Ground-state energy of soft matter in 8 dimensions with the flat-topped repulsion exp(−(r/1.12)⁸)

Identical classical particles lie in 8 dimensions at mean density 1, with the pair energy v(r) = exp(−(r/1.12)⁸). They may coincide. Bound e₀, the infimum of the energy per particle e over all periodic configurations, with any cell and any number of particles in it.

Bounds are rounded outwards (lower ones down, upper ones up). Unless stated otherwise, gaps come from the printed bounds.

Poisson summation gives, for any smooth and rapidly falling radial h,
e = [ĥ(0) − h(0)]/2 + ½ Σ n (v − h)(r) + ½ Σ m ĥ(k),
where n is the mean number of partners at distance r, m ≥ 0 is the Bragg intensity at |k| > 0 (1 for each reciprocal vector of a lattice), and transforms use exp(−2πik·x). The first term is Cohn and Kumar's bound if h ≤ v and ĥ ≥ 0. Numerically v̂(0) = 10.05, and v̂ dips to −0.099 at k = 1.22, so h = v isn't allowed. The E₈ crystal has its first Bragg shell at 1.414, and putting that at the dip would take (1.414/1.22)⁸ = 3.3 particles per site.

The best trial crystal from a wider scan, and four of its rivals, with each pair on a site costing v(0) = 1. Both v and e use the unrounded r, and e covers all shells, with the tail bounded.
crystal | per site | first three r (n) on other sites | v(r) | e, at most
E₈ | 1 | 1.414 (240), 2 (2160), 2.449 (6720) | 0.00156, <10⁻¹², <10⁻¹² | 0.1874
E₈ | 2 | 1.542 (480), 2.181 (4320), 2.671 (13440) | 2.44×10⁻⁶, <10⁻¹², <10⁻¹² | 0.501
D₈ | 2 | 1.414 (224), 2 (2272), 2.449 (6272) | 0.00156, <10⁻¹², <10⁻¹² | 0.675
E₈ | 3 | 1.622 (720), 2.294 (6480), 2.81 (20160) | 3.8×10⁻⁹, <10⁻¹², <10⁻¹² | 1.001
D₈ | 3 | 1.488 (336), 2.104 (3408), 2.577 (9408) | 6.17×10⁻⁵, <10⁻¹², <10⁻¹² | 1.011
Thick alternating slabs of two crystals do better: E₈ with 2 per site (volume 0.62 per particle, e ≤ 0.579468) and E₈ with 1 per site (volume 1.02 per particle, e ≤ 0.164659). The lever rule gives them 1/20 and 19/20 of the particles, so e₀ ≤ 0.1854.

A certificate of degree 3. With x = πr² and y = πk², the transform takes x, x², x³ times e⁻ˣ to 4 − y, 20 − 10y + y², 120 − 90y + 18y² − y³ times e⁻ʸ. So
h = (0.4852 + 0.03272x + 0.06032x² − 0.01074x³) e⁻ˣ has
ĥ = (0.53368 + 0.33068y − 0.133y² + 0.01074y³) e⁻ʸ.
Interval arithmetic proves h ≤ v and ĥ ≥ 0. It's nearly tight at r = 1.47 (v = 0.0001498, h = 0.0001432) and k = 1.47 (ĥ = 1.0×10⁻⁵). With ĥ(0) = 0.53368 it gives e₀ ≥ 0.02.

Higher degrees, verified in the same way, with the best of five widths. Gaps are relative to the upper bound. The shells (uncertified) are the first with a weight over 0.001 in the relaxed optimum, the cheapest n, m ≥ 0 that obey Poisson's formula to that degree. No configuration need have them.
degree | x/πr² | r (n) | k (m) | lower bound | gap | seconds (for that width)
3 | 1 | 1.47 (372) | 1.47 (372) | 0.027 | 85% | 0.06
7 | 1 | 0 (0.086), 1.44 (284), 2.098 (3879) | 1.41 (262), 2.055 (3568) | 0.1249 | 33% | 0.07
15 | 1 | 0 (0.13), 1.437 (273), 2.037 (2555) | 1.393 (241), 1.976 (2259) | 0.1542 | 17% | 0.09
27 | 1 | 0 (0.13), 1.437 (272), 2.032 (2452) | 1.392 (240), 1.969 (2163) | 0.1562 | 16% | 0.2
41 | 1.5 | 0 (0.13), 1.437 (272), 2.032 (2449) | 1.392 (240), 1.969 (2160) | 0.1563 | 16% | 0.3
So 0.1563 ≤ e₀ ≤ 0.1854.

The gap, from unrounded values, shell by shell in the best trial state (within a slab, m is multiplied by its density):
crystal, per site | shell | n or m | share of gap
E₈, 2 | r = 0 | 1 | under 0.1%
E₈, 2 | r = 1.453 | 480 | 2.8%
E₈, 2 | k = 1.377 | 387 | 0.4%
E₈, 2 | k = 1.947 | 3484 | 0.1%
E₈, 1 | r = 1.418 | 240 | 57.9%
E₈, 1 | r = 2.005 | 2160 | 3.1%
E₈, 1 | k = 1.411 | 235 | 5.3%
E₈, 1 | k = 1.995 | 2118 | 1.7%
The density difference between the slabs, which is intensity near k = 0, supplies 27.2%. Farther shells supply 1.5%.

The last h also proves e₀ ≥ 0.6563ρ − 0.5 at every density ρ. If no two particles are closer than r₀, h ≤ v is only needed beyond it, and degree 41 gives e ≥ 0.1630 for r₀ = 0.2, e ≥ 0.1708 for r₀ = 0.3 and e ≥ 0.1867 for r₀ = 0.5. So no configuration that keeps all particles 0.5 apart can reach e₀.